Stretching zero-point energy of trifluoroacetyl chloride

Consider the 6 bonds of trifluoroacetyl chloride (SMILES O=C(Cl)C(F)(F)F), leaving out all other motion: 1 and 2 are C–F (1.334 Å, a = 2.12 Å⁻¹); 3 is C–C (1.554 Å, a = 1.86 Å⁻¹); 4 is C–O (1.182 Å, a = 2.27 Å⁻¹); 5 is C–Cl (1.769 Å, a = 1.78 Å⁻¹); 6 is C–F (1.327 Å, a = 2.13 Å⁻¹). With Δrᵢ a bond's extension and aᵢ its Morse parameter, let xᵢ = aᵢΔrᵢ ∈ ℝ, pᵢ = −i∂/∂xᵢ and yᵢ = 1 − exp(−xᵢ). Wilson's kinetic matrix and B3LYP/def2-SVP force constants, rounded and without couplings under 0.4%, give symmetric matrices g and f. In cm⁻¹, H = p·gp + y·fy, with

p·gp = 10.3(p₁² + p₂²) + 9.72p₃² + 12.7p₄² + 5.98p₅² + 10.4p₆² − 4.1(p₁p₂ + p₁p₆ + p₂p₆) − 3.8(p₁p₃ + p₂p₃) − 6.6p₃p₄ − 3.4p₃p₅ − 3.7p₃p₆ − 6.4p₄p₅,
y·fy = 36900(y₁² + y₂²) + 28800y₃² + 75400y₄² + 24000y₅² + 37900y₆² + 9400(y₁y₂ + y₁y₆ + y₂y₆) + 4300(y₁y₃ + y₂y₃) + 700(y₁y₄ + y₂y₄) + 1800(y₁y₅ + y₂y₅) + 5600y₃y₄ + 2900y₃y₅ + 3600y₃y₆ + 14000y₄y₅ + 850y₄y₆ + 840y₅y₆.

Bound its lowest eigenvalue E. All claims are about this model, not about experiment.

Bounds, including any figure marked "at least", are rounded outwards (lower ones down, upper ones up); within lower bounds, ε and d·η/2 are rounded up. The percentages below come from the printed numbers.

Uncoupled, each bond would be a Morse oscillator with energy √(gᵢᵢfᵢᵢ) − gᵢᵢ/4, in all 2·613.923 + 526.660 + 975.385 + 377.345 + 625.222 = 3732.458. Since |2gᵢⱼpᵢpⱼ| ≤ ε(gᵢᵢpᵢ² + gⱼⱼpⱼ²) for ε = |gᵢⱼ|/√(gᵢᵢgⱼⱼ), and likewise for f, paying for the cross terms leaves the shares (0.411, 0.411, −0.086, 0.334, 0.409, 0.417) of the gᵢᵢ and (0.642, 0.642, 0.696, 0.752, 0.703, 0.671) of the fᵢᵢ. With a share that is negative, this way of separating the bonds gives no useful bound.

Completing a square with any vector field F(x) gives p·gp ≥ div F − F·g⁻¹F. Take F = N(y − η) for a matrix N with diagonal d, so that div F = Σdᵢ(1 − yᵢ), and put η = f⁻¹d/2. What remains is a quadratic form, and

E ≥ tr N − d·η/2 whenever f − Nᵀg⁻¹N ⪰ 0.

For N = diag(428.4, 428.4, 215.4, 655.6, 216.9, 436.2) that matrix has the pivots 14300, 13600, 19800, 16900, 9150, 13.3, and E ≥ 2380.9 − 4.72. The choice N = √(gf) makes the matrix vanish. Its trace is half the sum of the harmonic frequencies 595.4, 865.0, 1198.2, 1261.2, 1278.8, 1944.4, which before their rounding is at least 3571.55. It has d = (592.32, 592.32, 485.34, 958.50, 338.59, 604.49) and η = (0.00596, 0.00596, 0.00639, 0.00561, 0.00448, 0.00608), whose unrounded values give d·η/2 ≤ 10.37.

From above, take the product of exp(−bᵢ(1 − mᵢ)xᵢ + bᵢyᵢ), with b = (59.85, 59.85, 54.43, 77.05, 63.35, 60.37) and means ⟨y⟩ = m = (0.00617, 0.00617, 0.00706, 0.00565, 0.00525, 0.00629). Its energy is 1862.19 (kinetic) + 1862.31 (variances) + 11.40 (m·fm). Ritz's method multiplies it by polynomials in y. Each distance below is to the best opposite bound, 3561.18 or 3561.85, relative to the anharmonic correction 10.37.

method | bound | distance | time
N diagonal | ≥ 2376.18 | 11400% | 40 ms
N on bonds that meet (24 entries) | ≥ 3544.8 | 164% | 50 ms
N full (36 entries) | ≥ 3561.18 | 6.5% | 20 ms
degree 0 (1 function) | ≤ 3736.0 | 1690% | 50 ms
degree 2 (28 functions) | ≤ 3585.9 | 238% | 50 ms
degree 4 (210 functions) | ≤ 3565.6 | 43% | 70 ms
degree 6 (924 functions) | ≤ 3562.4 | 12% | 90 ms
degree 8 (3003 functions) | ≤ 3561.85 | 6.5% | 200 ms

So 3561.18 ≤ E ≤ 3561.85 for trifluoroacetyl chloride, and the uncoupled value is too high by at least 170.

Forcing some entries of N to zero, and maximizing its trace again, shows what the 5 kinds of pair with the largest |NᵢⱼNⱼᵢ| are worth; the loss is the fall in the lower bound. Couplings are relative to the geometric mean of the diagonal, and the correlation of the y's is the Ritz state's.

pairs | bonds | in g | in f | correlation | loss
(3,4) | C–C, C–O | −0.297 | 0.060 | −0.172 | 170
(3,5) | C–C, C–Cl | −0.223 | 0.055 | −0.169 | 110
(3,6) | C–C, C–F | −0.184 | 0.054 | −0.123 | 88
(1,3) (2,3) | C–F, C–C | −0.190 | 0.066 | −0.132 | 130
(1,6) (2,6) | C–F, C–F | −0.198 | 0.126 | −0.159 | 100

Gaps and ratios use the printed bounds unless stated. Intermediate decimals and uncertified values are each rounded from full precision. The final lower bound is that of the full N, kept to eight decimals.